The head of the 3 ← 0 band of ¹³²Xe³⁵Cl⁺

For the ¹Σ⁺ state of ¹³²Xe³⁵Cl⁺, let ρ = r/(2.316 Å) > 0 be the scaled bond length and z = 1 − 1/ρ. At rotational quantum number J, in cm⁻¹,

H_J = 0.1137(−d²/dρ² + J(J + 1)/ρ²) + V, V = 308200z² − 551000z³ − 307000z⁴ − 1507000z⁵ + 31000000z⁶.

The constant B = 0.1137 belongs to the reduced mass 27.641 u. V was fitted to CCSD(T)/def2-TZVPP energies from 2.12 to 2.63 Å (rms error 2 cm⁻¹ about its unrounded minimum) and made to keep a single well outside that range; the rounded numbers define H_J.

Its eigenvalues are E(v, J), v = 0, 1, …. The R branch has lines R(J) = E(3, J + 1) − E(0, J). Find a J at which they stop rising and turn back, and prove it. All claims are about this model, not about experiment.

Bounds, including derived ones, are rounded outwards (lower ones down, upper ones up). Widths come from the rounded bounds, not all of which are printed.

An uncertified grid solution has rotational constants B₀ = 0.113409 and B₃ = 0.111634. With m = J + 1 the lines are then near 1101.89 + 0.225043m − 0.001775m², highest at J ≈ 62.4. The centrifugal term −4Dm³, with D = 0.1137²/308200 = 4.19×10⁻⁸, moves this to 61.8, and the grid's own lines peak at J = 62. A proof needs opposite signs for

R(62) − R(61) = E(3, 63) − E(3, 62) − E(0, 62) + E(0, 61),
R(63) − R(62) = E(3, 64) − E(3, 63) − E(0, 63) + E(0, 62).

Upper bounds alone decide neither. Sharp lower bounds up to v = 3 need a rough one on v = 4. Sturm's theorem gives V ≥ 228000(z − 0.0023)² − 5 on z < 1. This Kratzer potential has the exact levels 228000·0.9977²·(1 − g/n²) − 5, with g = 228000/0.1137 = 2005277.04 and n = v + ½ + √(g + (J + ½)²). Hence E(4, 61) ≥ 1853.7 (n = 1421.912888), E(4, 62) ≥ 1867.6 (n = 1421.956629), E(4, 63) ≥ 1881.7 (n = 1422.001074) and E(4, 64) ≥ 1895.9 (n = 1422.046223).

At J = 63, the 4 functions ρ^(1617.8 + k) exp(−1606ρ), k = 0, 1, 2, 3, have Ritz values θ = 643.2982, 1011.9452, 1377.1310, 1738.9878, rounded up. The residuals (H − θᵢ)φᵢ of the Ritz vectors have the Gram matrix

G ≈ [6.33850, −36.9011, 3.89065, 3.15146; −36.9011, 219.859, −68.5526, 29.6840; 3.89065, −68.5526, 549.845, −154.582; 3.15146, 29.6840, −154.582, 1077.50].

The distances to 1881.7 are d = 1238.40, 869.755, 504.569, 142.712. Lehmann's lower bounds are the eigenvalues of the matrix form of Temple's formula,

θᵢδᵢⱼ − Gᵢⱼ/√(dᵢdⱼ) ≈ [643.2931, 0.0356, −0.0049, −0.0075; 0.0356, 1011.6924, 0.1035, −0.0843; −0.0049, 0.1035, 1376.0412, 0.5761; −0.0075, −0.0843, 0.5761, 1731.4376],

namely E(0, 63) ≥ 643.2930, E(1, 63) ≥ 1011.6923, E(2, 63) ≥ 1376.0402 and E(3, 63) ≥ 1731.4384.

The table's first two rows take their upper bounds from ρ^1617.8 to ρ^1620.8, times exp(−1606ρ), and each later row adds one power at either end. Widths of enclosures are relative to 2B = 0.2274, the spacing of lines near the band's origin. Bounds that are not printed are kept to 7 decimals. Lehmann's times leave out optimizing the Kratzer potential and the exponents.

lower bounds | width of E(0, 63) | width of E(3, 63) | R(62) − R(61) | R(63) − R(62) | time
Kratzer | 14600% | 76600% | [−208, 208] | [−208, 208] | 200 ms
Lehmann, 4 functions | 2.3% | 3320% | [−8, 8] | [−8, 8] | 30 ms
Lehmann, 6 functions | 0.014% | 3230% | [−8, 8] | [−8, 8] | 30 ms
Lehmann, 8 functions | 4.4×10⁻⁵% | 9.8% | [−0.023, 0.023] | [−0.026, 0.019] | 30 ms
Lehmann, 10 functions | 4.4×10⁻⁵% | 0.21% | [−0.00026, 0.00068] | [−0.00395, −0.00295] | 40 ms
Lehmann, 12 functions | 4.4×10⁻⁵% | 0.015% | [0.000187, 0.000256] | [−0.003474, −0.003405] | 50 ms
Lehmann, 14 functions | 4.4×10⁻⁵% | 4.4×10⁻⁵% | [0.0002215, 0.0002219] | [−0.0034397, −0.0034393] | 60 ms

Both signs are first decided with 12 functions. The last row gives

J | E(0, J) | E(3, J + 1) | R(J)
61 | [615.0239692, 615.0239693] | [1723.9837886, 1723.9837887] | [1108.9598193, 1108.9598195]
62 | [629.0465165, 629.0465166] | [1738.0065576, 1738.0065577] | [1108.9600410, 1108.9600412]
63 | [643.2939018, 643.2939019] | [1752.2505034, 1752.2505035] | [1108.9566015, 1108.9566017]

So the R branch of ¹³²Xe³⁵Cl⁺ turns back at J = 62, about 7.07 cm⁻¹ above the band's origin. Both estimates name the right line.

Gaps and ratios use the printed bounds unless stated. Intermediate decimals and uncertified values are each rounded from full precision, but the formula for the lines and both estimates of J use the printed constants.